A spin glass with unequal bonds on the diamond lattice, repeating every 16 sites

The infinite diamond lattice has sites (0,0,0), (1,1,1), repeated with periods (2,2,0), (2,0,2) and (0,2,2), with metric R² = x² + y² + z². Spins σ = ±1 have H = −Σ J σσ′, with bonds on the pairs at R² = 3. The couplings have periods (4,4,0), (4,0,4) and (0,4,4). A cell's sites are a (0,0,0), b (2,2,0), c (1,1,1), d (3,3,1), e (2,0,2), f (0,2,2), g (4,2,2), h (2,4,2), i (3,1,3), j (1,3,3), k (5,3,3), l (3,5,3), m (2,2,4), n (4,4,4), o (3,3,5), p (5,5,5). Two letters name a bond, which may cross into the next cell. Unless listed, J = 1.

Sample 1: J = −1 on ce, dg, fj, fl, jm, mp; J = −2 on bc, ek, kn; J = 2 on cf, gi, im; J = −3 on hl, ln; J = 3 on gp, hj, hp.
Sample 2: J = −1 on ek, fj, fo, mp; J = −2 on gk, hj; J = 2 on aj, bk, cf, no; J = −3 on bd, ei; J = 3 on bc, gi, jm, np.
Sample 3: J = −1 on hp, mo; J = −2 on ai; J = 2 on dh, ei, ek, fj, im, no; J = 3 on bc, bd, ce, eo, fo, gk, hj, hl, kn, mp, np.
Sample 4: J = −1 on ac, aj, gi, hp, ln; J = −2 on hl; J = 2 on bl, cf, fl, fo, mo, mp, no; J = −3 on ei, np; J = 3 on ad, dh, jm.

Bound each sample's ground-state energy per cell, E₀, over all configurations of the infinite lattice.

Per cell, E = −S + 2W, where S is the sum of the strengths |J|, and W is that sum over the broken (positive) terms. A loop with a negative product of J is frustrated: it must break a bond. If such loops are weighted so that those through each term add to at most its strength, their total weight is at most W. Those tried here repeat no letter, and loops must close in the infinite lattice.

Sample 1 has S = 48. Its shortest candidates have 6 terms (acbkgi, acekgd, adbkei, adgpmj, adhpmi, aieofj, bceigd, bceonl, bdhpnk, bkgphl, ceimjf, ceknlf, eimpnk, fjhpno, fjmpnl, flhpmo, gimonk, hjmonl), and the best weights give W ≥ 19/4. Breaking bk, ce in every cell, mp, no in 3/4 of the cells and ai, aj, ei, fj, mo in 1/4 of the cells would pay for these, but gives adblfoei only 1/2 of a break. Allowing up to 8 terms (46 candidates) gives 5.
The certificate puts weight 1 on adhpmi, bkgphl, ceknlf, hjmonl, eigphjfo. So E₀ ≥ −48 + 2·5 = −38.
Setting σ = −1 only on b, d, e, h, j, n, p, and reversing all spins with each step of (0,4,4), breaks ad, bk, ei, fl, no, so W = 5 and E₀ = −38. The shortest loops proved 95% of W. A ground state can break terms with spare strength only at zero density, and here these are ac, aj, bc, bd, cf, dg, ek, gi, gp, hj, hl, im, kn, ln, np.

Sample 2 has S = 50. Its shortest candidates have 6 terms (acbkgi, acblhj, acfomi, adbkei, adgpmj, adhpmi, aieofj, aigphj, bcfjhd, bcfonk, bdgpnl, bdhpnk, bkgphl, ceknlf, dgimjh, dgknlh, eigpno, eimpnk, ekgpmo, fjhpno, gimonk, hjmonl), and the best weights give W ≥ 5.
The certificate puts weight 1 on acbkgi, adgpmj, bcfjhd, bcfonk, hjmonl. So E₀ ≥ −50 + 2·5 = −40.
Setting σ = −1 only on a, b, c, e, f, k, and reversing all spins with each step of (4,4,0) or (0,4,4), breaks ai, gp, hj, kn, so W = 5 and E₀ = −40. Strength is spare on aj, bd, bl, ce, ei, ek, eo, fl, gi, gk, hp, im, jm, np.

Sample 3 has S = 61. Its shortest candidates have 6 terms (acbkgi, aceomj, adbkei, aieofj, bdhpnk, bkgphl, ekgpmo, fjhpno, gimonk, hjmonl), and the best weights give W ≥ 4.
The certificate puts weight 1 on aieofj, adbkei, ekgpmo, fjhpno. So E₀ ≥ −61 + 2·4 = −53.
Setting σ = +1 on the whole cell breaks ai, hp, mo, so W = 4 and E₀ = −53. Strength is spare on ac, bc, bd, bl, ce, cf, dg, dh, eo, fl, fo, gi, gk, hj, hl, im, jm, kn, ln, mp, no, np.

Sample 4 has S = 50. Its shortest candidates have 6 terms (acblhj, acekgd, acfomi, adbkei, adblfj, adgpmj, adhpmi, aigphj, bceonl, ceimjf, ceknlf, dgimjh, eigpno, gimonk), and the best weights give W ≥ 4.
The certificate puts weight 1 on acblhj, adbkei, ceimjf, eigpno. So E₀ ≥ −50 + 2·4 = −42.
Setting σ = −1 only on a, e, l, p, and reversing all spins with each step of (4,4,0) or (0,4,4), breaks ai, aj, ce, gi, so W = 4 and E₀ = −42. Strength is spare on ad, bl, cf, dg, dh, fl, fo, gk, hl, hp, jm, kn, ln, mo, mp, no, np.

All this took 0.3 s, with the cell's loops already listed.